Barta's bound for the Heisenberg model on a 20-site fragment of the honeycomb lattice

For 20 spins 1/2, H = Σ Sᵢ·Sⱼ over 23 bonds: 1–2, 1–3, 2–4, 3–6, 4–5, 4–7, 5–8, 6–7, 6–11, 7–12, 8–9, 8–13, 9–14, 10–11, 10–15, 11–16, 12–13, 12–17, 13–18, 16–17, 17–19, 18–20, 19–20. Bound the lowest energy E with total Sᶻ = 0, and the step from E to the lowest energy with Sᶻ = 1.

Bounds are rounded outwards (lower ones down, upper ones up) unless marked “about”. Errors and the step's range come from the printed bounds.

Rotating the sublattice {1,4,6,8,10,12,14,16,18,19} by π about z (Marshall) makes every exchange element −1/2, so E ≥ min Hψ/ψ for any ψ > 0 on the 184,756 configurations with 10 spins down. By Lieb–Mattis the ground state has spin (10 − 10)/2 = 0, so E is its energy. If a counts antiparallel bonds, ψ = 1 has Hψ/ψ = 5.75 − a. As a is at most 23 and averages 23×2×10×10/(20×19) = 230/19, −17.25 ≤ E ≤ −6.355.

Take ψ = tᵃ with t = 1.35. Exchanging an antiparallel bond's spins adds −½t^(the change in a) to the diagonal energy. The worst configuration at 11 of the 21 values of a:
a | configurations | down spins of the worst | Hψ/ψ
23 | 2 | {1,4,6,8,10,12,14,16,18,19} | −5.75 − ½(2t⁻¹ + 4t⁻² + 10t⁻³ + 7t⁻⁴) ≥ −10.675
21 | 16 | {1,4,6,8,11,12,14,15,18,19} | −4.75 − ½(t + 5t⁻¹ + 6t⁻² + 5t⁻³ + 4t⁻⁴) ≥ −10.542
19 | 418 | {1,4,6,7,8,10,14,16,18,19} | −3.75 − ½(t⁴ + 8t⁻¹ + 6t⁻² + 4t⁻³) ≥ −10.833
17 | 3580 | {1,4,6,7,8,9,15,16,18,19} | −2.75 − ½(t⁴ + 2t + 2 + 8t⁻¹ + 4t⁻²) ≥ −10.822
15 | 14,900 | {2,3,5,10…14,17,18} | −1.75 − ½(t⁴ + 2t² + 3t + 1 + 6t⁻¹ + 2t⁻²) ≥ −10.530
13 | 28,988 | {2,3,5,12…18} | −0.75 − ½(t⁴ + 2t³ + 2t² + 3t + 3t⁻¹ + 2t⁻²) ≥ −10.379
11 | 27,752 | {1,3,5,8,10,12,13,14,17,19} | 0.25 − ½(t⁴ + 4t³ + 2t² + 2t + 2t⁻¹) ≥ −10.245
9 | 13,752 | {1,3,5,8,10,12,13,15,17,19} | 1.25 − ½(t⁴ + 6t³ + 2t²) ≥ −9.615
7 | 2882 | {2,4,5,8,10,11,13,15,16,18} | 2.25 − ½(3t⁴ + 2t³ + 2t²) ≥ −7.016
5 | 208 | {2,4,5,8,9,10,11,14,15,16} | 3.25 − ½(3t⁴ + t³ + t²) ≥ −3.874
3 | 6 | {1…9,14} | 4.25 − ½(3t⁴) ≥ −0.733
The other values of a give at least −10.827, so E ≥ −10.833. Raising t worsens the row a = 17, and lowering it a = 19. Numerically, those values of a hold 16% and 15% of the true state's weight.

For comparison, H is the sum of the stars of 1, 2 and 3 bonds around {1,4,6,8,10,12,14,16,18,19}, with the minima −(1 + 2)/4, −(2 + 2)/4 and −(3 + 2)/4, so E ≥ −0.75 − 5×1 − 4×1.25 = −10.75.

The eigenvector certifies −9.54783 ≤ E ≤ −9.54782. Barta's and Rayleigh's bounds, each optimized, with parameters counted after symmetry and errors relative to that upper end:
  tᵃ (1 parameter, 0.3 s): −10.828 (13%) and −8.959 (6.2%)
  a factor per bond (12 parameters, 0.6 s): −10.428 (9.2%) and −9.235 (3.3%)
  + pairs at distance 2 (29 parameters, 1 s): −10.250 (7.4%) and −9.362 (1.9%)
  + all pairs (90 parameters, 13 s): −9.900 (3.7%) and −9.498 (0.52%)
Rayleigh's best t is about 1.594, and at its unrounded value Barta's bound is about −16.7.

With 9 spins down, such functions give [−9.665, −9.189]. So by them alone the singlet–triplet gap lies between −9.665 + 9.498 = −0.167 and −9.189 + 9.9 = 0.711, which doesn't even show its sign. That sector's eigenvector certifies [−9.22786, −9.22785], and the two eigenvectors narrow the difference to [0.31996, 0.31998].